The mixture A₃B in a three-dimensional trap, with Coulomb forces

Three bosons A of mass 4 and one particle B of mass 3 move in ℝ³, each with p²/2m + ½mx² (ħ = ω = 1). A pair at distance r has V = 4.5/r for AA and V = 1.5/r for AB. E is the ground-state energy.

Bounds, including those on the pairs' levels, are rounded outwards (lower ones down, upper ones up). The gap and its percentage come from the printed numbers.

The total mass is 12 + 3 = 15. Post's identity makes H − 3/2 a sum of pair terms ½wp² + ½kr² + V, with k = mm′/15 and w = (m + m′)²/(15mm′). Bazley's projection certifies their levels.
pair | number | k | w | √(wk) | first order | level ≥
AA | 3 | 16/15 | 4/15 | 0.5333 | 0.8000 + 7.1810 | 4.6497
AB | 3 | 4/5 | 49/180 | 0.46667 | 0.7000 + 2.2161 | 2.2482
So E ≥ 1.5 + 3 × 4.6497 + 3 × 2.2482 = 22.1937.

The internal kinetic energy of A₃ can be reshared, since any normalized mix of pᵢ − P/N, pⱼ − P′/N′ and two species' relative momentum is conjugate to r, with P and P′ their total momenta. A share s from N bosons of total mass M gives like pairs w = 4s/M, and n unlike pairs √w = Σ√(s(N − 1)²/Mn) + √((M + M′)²/15MM′n). A gives 0.78 (was 4/5) to AA and 0.22 (was 1/5) to AB (0.33 s to optimize).
pair | w, rounded down | √(wk) | first order | level ≥
AA | 0.78 × 1/3 ≥ 0.26000 | 0.5266 | 0.7899 + 7.2266 | 4.6436
AB | [√(0.22 × 1/9) + √(5/36)]² ≥ 0.27986 | 0.4732 | 0.7098 + 2.2008 | 2.2545
Now E ≥ 1.5 + 3 × 4.6436 + 3 × 2.2545 = 22.1943.

From above take exp(−½Σar²), with a = 0.17 for AA and 0.41 for AB. A pair has ⟨r²⟩ = (3/2)R and ⟨1/r⟩ = 2/√(πR), where R is its resistance in a network of conductances a. Modes within A have stiffness 3 × 0.17 + 1 × 0.41 = 0.92. Energies are rounded up.
pair | R | (3/4)a(1/m + 1/m′) | (3/4)kR | ⟨V⟩ | all such pairs
AA | 2/0.92 ≈ 2.1739 | 0.0638 | 1.7392 | 3.4439 | 15.7407
AB | (2/3)/0.92 + 1/1.230 ≈ 1.5376 | 0.1794 | 0.9226 | 1.3650 | 7.4010
With the centre of mass, E ≤ 24.6417.

So 22.1943 ≤ E ≤ 24.6417. The gap 2.4474 is 17% of the trial state's Σ|⟨V⟩| = 14.4, and resharing gained little. Gaussians of the unrounded widths overshoot the reshared levels by totals of 1.8876 for AA and 0.5088 for AB, leaving 0.0510 for the trial state's extra kinetic energy and rounding.

Scaling every V gives:
V for AB | A's share to AB | Post | reshared | upper
0.3/r | 0.26 | 10.574 | 10.579 | 10.903
6/r | 0.21 | 49.504 | 49.504 | 58.150